The Ising ferromagnet in a field on a two-dimensional net with coordination 2, 4, 5 and 7, from its Lee–Yang zeros

The infinite net has sites A, B, C and D in each cell (r₁,r₂). The bonds are A–A(0,1), A–B, A–D, A–D(0,−1), B–C(−1,0), C–D, C–D(0,−1), C–D(0,1), D–D(0,1) and their translates, where a bare letter means cell 0. Relative to all spins up, each bond of unlike spins has weight u = e^(−2βJ) = 2/3, and each down spin z = e^(−2βh) = 2/3. Bound p = lim (ln Z)/N per site.

Bounds, including that on the zeros' angle, are rounded outwards (lower ones down, upper ones up). Gaps come from the printed numbers.

By Lee and Yang all zeros lie at z = e^(iθ), so p is the mean of g(x) = ½ ln(1/9 + (2/3)x) over x = 2 − 2cos θ in [0, 4], and g's derivatives alternate in sign. The cluster expansion p = Σ bₖzᵏ gives cₖ = ⟨cos kθ⟩ = −k bₖ, and then ⟨x⟩ = 2 − 2c₁, ⟨x²⟩ = 6 − 8c₁ + 2c₂, and so on.

A cell has one site of coordination 2, one site of coordination 4, one site of coordination 5 and one site of coordination 7, nine bonds, four triangles and six four-rings. Expanding the density of down spins on Weitz's tree of self-avoiding walks gives, per cell of four sites:
4b₁ = u² + u⁴ + u⁵ + u⁷, so c₁ = −455/2187
4b₂ = (1/2)u⁴ + u⁵ − u⁶ − u⁷ + (1/2)u⁸ + 3u⁹ + (1/2)u¹⁰ − 3u¹¹ − u¹² − (3/2)u¹⁴, so c₂ ≈ −0.07141
4b₃ = −(2/3)u⁶ + 2u⁸ + 2u⁹ − 2u¹⁰ + (22/3)u¹² − 7u¹³ − 7u¹⁴ + (7/3)u¹⁵ − 9u¹⁶ − 2u¹⁷ + 10u¹⁸ + 2u¹⁹ + (10/3)u²¹, so c₃ ≈ −0.02352
4b₄ = (5/4)u⁸ − u⁹ − (5/2)u¹⁰ + 10u¹¹ + (39/2)u¹² − 24u¹³ − (57/2)u¹⁴ + 28u¹⁵ − (35/4)u¹⁶ − 18u¹⁷ − (23/2)u¹⁸ − 28u¹⁹ + (241/4)u²⁰ + 38u²¹ − (49/2)u²² + 30u²³ + (15/2)u²⁴ − 35u²⁵ − 5u²⁶ − (35/4)u²⁸, so c₄ ≈ −0.06027
4b₅ = (1/5)u¹⁰ + 8u¹¹ + 3u¹² − 19u¹³ + 23u¹⁴ + 67u¹⁵ − 114u¹⁶ − 127u¹⁷ + 100u¹⁸ + (6/5)u²⁰ + 31u²¹ + 3u²² + 196u²³ − 17u²⁴ + (141/5)u²⁵ + 155u²⁶ − 344u²⁷ − 175u²⁸ + 149u²⁹ − 105u³⁰ − 28u³¹ + 126u³² + 14u³³ + (126/5)u³⁵, so c₅ ≈ −0.04979
The next cₖ are about −0.0464, −0.0487, −0.0373.

For k = 0, 1, …, the moments mₖ = ⟨xᵏ⟩ begin 1, 5284/2187, then about 7.52156, 25.4315, 89.5581, 323.252. The means of (4 − x)xᵏ begin 3464/2187, then about 2.14282, 4.65470, 12.1680, 34.9800. These means, and the rules and series below, use the unrounded cₖ.

A Gauss, Radau or Lobatto rule replaces the spectrum by a few weighted nodes with the same moments up to order K, fixing none, one or both ends of x's range as nodes. The others are the roots of a polynomial that is orthogonal under the weight which vanishes at those ends. The rule integrates a Hermite interpolant of g, whose remainder has one sign, so rules with a node at 0 give lower bounds and the others upper bounds.
K = 1: Lobatto gives (866/2187) g(0) + 0.604024 g(4) ≈ −0.4350 + 0.3086, so p ≥ −0.127.
   Gauss gives g(2.416), so p ≤ 0.272.
K = 2: Radau gives 0.2239 g(0) + 0.7761 g(3.113) ≈ −0.2460 + 0.3036, so p ≥ 0.057.
   Radau gives 0.5983 g(1.353) + 0.4017 g(4) ≈ 0.0039 + 0.2052, so p ≤ 0.210.
K = 3: Lobatto gives 0.1494 g(0) + 0.53971 g(2.1722) + 0.3109 g(4) ≈ −0.1641 + 0.1199 + 0.1588, so p ≥ 0.114.
   Gauss, from the roots of x² − 4.31030x + 2.89254, gives 0.40143 g(0.83147) + 0.59857 g(3.4788) ≈ −0.08176 + 0.26577, so p ≤ 0.185.
K = 4: Radau, from the roots of x² − 5.152x + 5.513, gives 0.1064 g(0) + 0.3929 g(1.516) + 0.5007 g(3.636) ≈ −0.1169 + 0.0226 + 0.2329, so p ≥ 0.138.
   Radau, from the roots of x² − 3.3438x + 1.5850, gives 0.2980 g(0.5718) + 0.4579 g(2.772) + 0.2441 g(4) ≈ −0.1056 + 0.1540 + 0.1247, so p ≤ 0.174.

Gaps are relative to the last row's midpoint, p ≈ 0.162.
K | p ≥ | p ≤ | gap/p
5 | 0.149 | 0.168 | 12%
6 | 0.1556 | 0.1653 | 6.0%
7 | 0.1586 | 0.1640 | 3.3%
8 | 0.1603 | 0.1634 | 1.9%
These rules and 8 exact moments took 1 s. Up to K = 1 the lower rules don't beat the trivial p ≥ 0. The cluster expansion begins with about 0.1387 + 0.01587 + 0.002323 + 0.002976 ≈ 0.1599. Over a range of z, K = 8 gives:
z | p ≥ | p ≤
1/10 | 0.021171 | 0.021172
1/4 | 0.054436 | 0.054438
1/2 | 0.11520 | 0.11548
2/3 | 0.1603 | 0.1634
3/4 | 0.1836 | 0.1913
9/10 | 0.217 | 0.252

The magnetization is M = ⟨(5/9)/(1/9 + (2/3)x)⟩. That function's derivatives have the opposite signs, so the K = 8 rules swap sides and give 0.579 ≤ M ≤ 0.627. The lowest node of the upper rule for p, x = 0.2416, proves that zeros come within 0.497 radians of z = 1.